Quantum energy of scalar vibrations on the trilayer square lattice at T = 1/8

The infinite trilayer square lattice has sites A, B and C in each cell (r₁,r₂). The bonds are A–A(1,0), A–A(0,1), A–B, B–B(1,0), B–B(0,1), B–C, C–C(1,0), C–C(0,1) and their translates, where a bare letter means cell 0. Each site has one displacement u, with mass 1. Bonds have energy ½κ(u − u′)², with κ = 1 on every bond. With ħ and Boltzmann's constant 1, bound W, the excess of the quantum over the classical mean energy per mode.

Bounds are rounded outwards (lower ones down, upper ones up), and the gaps between them come from the printed numbers.

W is the mean of g = T(y coth y − 1), y = 4√x, over the eigenvalues x = ω² of D, the matrix of force constants. As a sum of 2Tx/(x + ν²) over Matsubara frequencies ν, g(x) has derivatives of alternating sign. The absolute entries of D map the site weights (1, 2, 1) to (11, 22, 11), at most 11 times as much, so x ≤ 11.

Summing the squares in a row of Dᵏ gives the diagonal of D²ᵏ.
At A and C, D²: 5² + 5×1² = 30; D⁴: 30² + 11² + 4×10² + 8×2² + 5×1² = 1458; D⁶: 201² + 105² + 4×87² + 4×33² + 4×30² + 16² + 4×15² + 4×6² + 16×3² + 4×1² = 91106; D⁸: 1458² + 979² + 4×744² + 4×408² + 4×336² + 197² + 4×172² + 4×132² + 4×66² + 4×64² + 8×60² + 4×20² + 12×12² + 8×6² + 12×4² + 4×1² = 6709050.
At B, D²: 6² + 6×1² = 42; D⁴: 42² + 4×12² + 2×11² + 12×2² + 4×1² = 2634; D⁶: 322² + 4×123² + 2×105² + 4×36² + 8×33² + 4×18² + 8×6² + 16×3² + 4×1² = 201878; D⁸: 2634² + 4×1216² + 2×979² + 4×480² + 8×408² + 4×244² + 8×132² + 8×72² + 8×66² + 4×24² + 16×12² + 4×6² + 16×4² + 4×1² = 17481642.

For k = 0, 1, …, the moments mₖ = ⟨xᵏ⟩ begin 1, 16/3, 34, 724/3, 1850, 45116/3, 128030, 3393476/3. The means of (11 − x)xᵏ begin 17/3, 74/3, 398/3, 2414/3, 15934/3, 112186/3.

A Gauss, Radau or Lobatto rule replaces the spectrum by a few weighted nodes with the same moments up to order K, fixing none, one or both ends of x's range as nodes. The others are the roots of a polynomial that is orthogonal under the weight which vanishes at those ends. The rule integrates a Hermite interpolant of g, whose remainder has one sign, so rules with a node at 0 give lower bounds and the others upper bounds.
K = 1: Lobatto gives (17/33) g(0) + (16/33) g(11), so W ≥ 0.743.
   Gauss gives g(16/3), so W ≤ 1.030.
K = 2: Radau gives (25/153) g(0) + (128/153) g(51/8), so W ≥ 0.951.
   Radau gives (289/339) g(74/17) + (50/339) g(11) ≈ 0.783 + 0.226, so W ≤ 1.009.
K = 3: Lobatto gives (215/2189) g(0) + 0.8158 g(199/37) + (295/3432) g(11) ≈ 0 + 0.8440 + 0.1318, so W ≥ 0.975.
   Gauss, from the roots of 5x² − 54x + 118, gives 0.51414 g((27 − √139)/5) + 0.485864 g((27 + √139)/5) ≈ 0.38410 + 0.61591, so W ≤ 1.001.
K = 4: Radau, from the roots of 295x² − 3738x + 10481, gives 0.05486 g(0) + 0.6250 g(4.188) + 0.3201 g(8.483) ≈ 0 + 0.561 + 0.426, so W ≥ 0.987.
   Radau, from the roots of 215x² − 1931x + 3372, gives 0.3498 g(2.373) + 0.6031 g(6.608) + 0.04706 g(11) ≈ 0.226 + 0.700 + 0.072, so W ≤ 0.998.
K = 5: Lobatto, from the roots of 2529x² − 27293x + 64292, gives 0.0376238 g(0) + 0.476065 g(3.4738) + 0.453542 g(7.318) + 0.0327695 g(11) ≈ 0 + 0.3841 + 0.5568 + 0.0502, so W ≥ 0.9911.
   Gauss, from the roots of 1725x³ − 28280x² + 130647x − 151564, gives 0.2175 g(1.756) + 0.5975 g(5.438) + 0.18502 g(9.1999) ≈ 0.1169 + 0.6220 + 0.2575, so W ≤ 0.9964.
K = 6: Radau, from the roots of 37891x³ − 708123x² + 3971275x − 6417753, gives 0.02640 g(0) + 0.3371 g(2.820) + 0.5144 g(6.233) + 0.1221 g(9.635) ≈ 0 + 0.2409 + 0.5778 + 0.1742, so W ≥ 0.9929.
   Radau, from the roots of 79824x³ − 1118583x² + 4338587x − 4032620, gives 0.1478 g(1.360) + 0.522798 g(4.62870) + 0.30619 g(8.0243) + 0.02323 g(11) ≈ 0.06772 + 0.49703 + 0.39540 + 0.03562, so W ≤ 0.9958.

Gaps are relative to the last row's midpoint, W ≈ 0.995, and some odd K are skipped.
K | W ≥ | W ≤ | gap/W
6 | 0.9929 | 0.9958 | 0.29%
7 | 0.9938 | 0.9955 | 0.17%
8 | 0.99431 | 0.99523 | 0.092%
10 | 0.99468 | 0.99502 | 0.034%
12 | 0.99480 | 0.99493 | 0.013%
14 | 0.994847 | 0.994896 | 0.0049%
16 | 0.994864 | 0.994884 | 0.0020%
18 | 0.9948712 | 0.9948784 | 0.00072%
20 | 0.9948736 | 0.9948765 | 0.00029%
These rules and 20 exact moments took 0.2 s. The Wigner–Kirkwood series begins 32/9 − 1088/45 + 741376/2835 − 606208/189 ≈ −2967, with growing terms. Over a range of T, K = 8 gives:
T | W ≥ | W ≤
1/2 | 0.657817 | 0.657818
1/4 | 0.872325 | 0.872415
1/8 | 0.99431 | 0.99523
1/16 | 1.0558 | 1.0577
1/32 | 1.0866 | 1.0890

Taking diagonal elements on A alone, with moments 1, 5, 30, 201, 1458, 11245, …, bounds its kinetic energy per coordinate: 0.5419190 ≤ ⟨p²/2m⟩ ≤ 0.5419205, where classically it is 1/16.